Is there a bond in the 6gπ state of BHe⁶⁺?

An electron in ℝ³ has H = −½Δ − 5/r_A − 2/r_B in atomic units, with A and B fixed R apart. In ξ = (r_A+r_B)/R and η = (r_B−r_A)/R, the level that becomes 6g in the united atom, 6gπ, has axial angular momentum m = 1, one node in ξ and 3 nodes in η. With its energy E(R), does W = E + 10/R have a well, or dip under its limit at infinite R?

Bounds are rounded outwards (lower ones down, upper ones up), with distances after "good to" rounded up. The percentage and the limit on t come from the printed numbers, and are rounded down.

3pπ, 4dπ, 5fπ and 6gπ never cross, so at large R they end at −25/18 (n = 3 on A), −25/32 (n = 4 on A), −1/2 (n = 5 on A) and −25/72 (n = 6 on A), 6gπ with parabolic numbers n₁ = 1, n₂ = 3. There W ≈ −25/72 + 8/R − 36/(5R²) + 396/(25R³) (uncertified), which repels at long range through the charges 2 and 4 of the fragments.

With E = −2p²/R², 2r_Ar_B(H−E) is the sum of X = −∂(ξ²−1)∂ + 1/(ξ²−1) + p²(ξ²−1) − 7Rξ on ξ > 1 and Y = −∂(1−η²)∂ + 1/(1−η²) + p²(1−η²) − 3Rη on |η| < 1. X's second eigenvalue α and Y's fourth β grow with p and cancel at the level, so 6gπ lies above a trial energy exactly when α + β > 0 there. On Laguerre and Legendre series, X and Y are diagonal plus a sum of squares. Dropping the squares beyond a cut gives exact floors under α and β, and zeroing the coefficients beyond it gives ceilings. At R = 12, cuts at N Laguerre and L Legendre terms give:
N | L | W ≥ | W ≤ | above −25/72?
3 | 5 | −0.212 | 0.285 | yes
3 | 7 | 0.099 | 0.254 | yes
3 | 9 | 0.228 | 0.249 | yes
4 | 11 | 0.244 | 0.245 | yes

By the virial theorem the product RE falls as R grows, with slope −⟨−½Δ⟩. So a floor under E at R keeps W ≥ −25/72 inwards as far as (RE + 10)/(−25/72). From R = 100:
E(100) ≥ −0.368, so RW ≥ 100×(−0.368) + 10 = −26.8, good to 78.
E(78) ≥ −0.375, so RW ≥ 78×(−0.375) + 10 = −19.25, good to 56.
E(56) ≥ −0.386, so RW ≥ 56×(−0.386) + 10 = −11.616, good to 34.
E(34) ≥ −0.412, so RW ≥ 34×(−0.412) + 10 = −4.008, good to 12.
E(12) ≥ −0.589, so RW ≥ 12×(−0.589) + 10 = 2.932, which isn't negative.
These 5 steps (60 ms) prove W ≥ −25/72 for all R ≤ 100. They exclude neither a well above −25/72 nor one beyond 100. The 8/R alone would allow steps of 8/(25/72) ≈ 23; the first is 22, and the shortest but the last 22.

At R = 12, E ≤ −0.5886 lies at least 0.241 under −25/72, which is at least 28.9% of the repulsion 10/12. Multiplying both charges by t and dividing R by t multiplies E by t² and the repulsion by t³, so 6gπ would dip under its limit for t < 0.289.